Rydberg blockade on a 17-site patch of the honeycomb lattice, at detuning Δ = 2

17 atoms sit on a triangular grid of spacing 1 (dots are empty):
 .   .   .   .   .   1
   .   .   .   2   3
 .   .   .   .   .   4
   5   6   .   7   8
 9   .  10  11   .  12
   .   .   .  13  14
 .   .   .  15   .   .
   .   .   .  16  17
A radius of 1.9 blockades 40 pairs. No such pair may be doubly excited. In units of half the Rabi frequency, H = −Σ σˣᵢ − Δk on the allowed configurations, where k counts excited atoms and Δ = 2. Bound the lowest energy E₀.

Bounds, including those on Hψ/ψ, ⟨k⟩ and the cliques' levels, are rounded outwards (lower ones down, upper ones up). Widths come from the printed bounds.

Keeping the blockade only inside the cliques {1,2,3,4}, {5,6,9}, {7,10,11,13}, {8,12,14}, {15,16,17} enlarges the space, which can only lower the energy. Each clique is then a superatom whose drive grows as √size, with lowest level −(2 + √(4 + 4×4))/2 > −3.237 and −(2 + √(4 + 4×3))/2 = −3, so E₀ ≥ −2×3.237 − 3×3 = −15.474.

Off-diagonal elements are ≤ 0, so E₀ ≥ min Hψ/ψ for any ψ > 0 (Barta). The N(k) configurations with k excitations leave at most F(k) atoms free to be excited. Take ψ = 0.9ᵏ. Then Hψ/ψ (last column) is lowest for an excited set that leaves the most free:
k | N | such a set | its free atoms | F | −k/0.9 − 2k − 0.9F ≥
0 | 1 | {} | {1…17} | 17 | −15.3
1 | 17 | {9} | {1,2,3,4,7,8,10…17} | 14 | −15.72
2 | 96 | {1,9} | {7,8,10…17} | 10 | −15.23
3 | 220 | {9,10,16} | {1,2,3,4,8,12,14} | 7 | −15.64
4 | 188 | {9,10,14,16} | {1,2,3,4} | 4 | −16.05
5 | 43 | {1,5,7,14,16} | {} | 0 | −15.56
So this ψ gives E₀ ≥ −16.05. From above, ψ = 1.2ᵏ weights the rows by N×1.44ᵏ ≈ 1, 24.5, 199, 657, 808, 266. The unrounded weights give ⟨k⟩ ≥ 3.557, so E₀ ≤ −(2 + 2/1.2)⟨k⟩ ≤ −13.04.

Now let ψ be any function of k. Barta gives E₀ ≥ −15.74 if every ratio r(k) = ψ(k+1)/ψ(k) has F(k)r(k) ≤ 15.74 − 2k − k/r(k−1). Rounding each down:
  r(0) = 15.74/17 → 0.925
  r(1) = (15.74 − 2 − 1/0.925)/14 → 0.904
  r(2) = (15.74 − 4 − 2/0.904)/10 → 0.952
  r(3) = (15.74 − 6 − 3/0.952)/7 → 0.941
  r(4) = (15.74 − 8 − 4/0.941)/4 → 0.872
and finally 15.74 − 10 − 5/0.872 ≈ 0.0061 ≥ 0. This is a tridiagonal eigenproblem with squared off-diagonals (k+1)F(k) = 17, 28, 30, 28, 20. Rayleigh's upper bound replaces F(k) by its mean (k+1)N(k+1)/N(k), giving 17, 2²×96/17 ≈ 22.6, 3²×220/96 ≈ 20.6, 4²×188/220 ≈ 13.7, 5²×43/188 ≈ 5.72.

Barta's and Rayleigh's bounds, each optimized separately, with parameters counted after symmetry and widths relative to the 3.7745 that driving provably gains below −10:
  ψ(k), from the two tridiagonal eigenvalues (5 parameters): [−15.7369, −13.1378], 69%
  a factor per excited atom (17 parameters): [−15.4255, −13.6874], 46%
  × a function of k (21 parameters): [−14.9991, −13.6933], 35%
  × a factor per free atom (36 parameters, 0.1 s): [−14.1049, −13.7632], 9.1%
  × pair factors at distance 2 in the blockade graph (71 parameters, 0.5 s): [−13.9600, −13.7675], 5.1%
  eigenvector (all 565 configurations): [−13.7746, −13.7745]

Elsewhere ψ(k) gives [−3.63, −3.34] at Δ = −4, [−9.31, −7.70] at Δ = 0 and [−100.99, −100.28] at Δ = 20. For large Δ the ends approach −5Δ − 20/Δ and −5Δ − 5.72/Δ.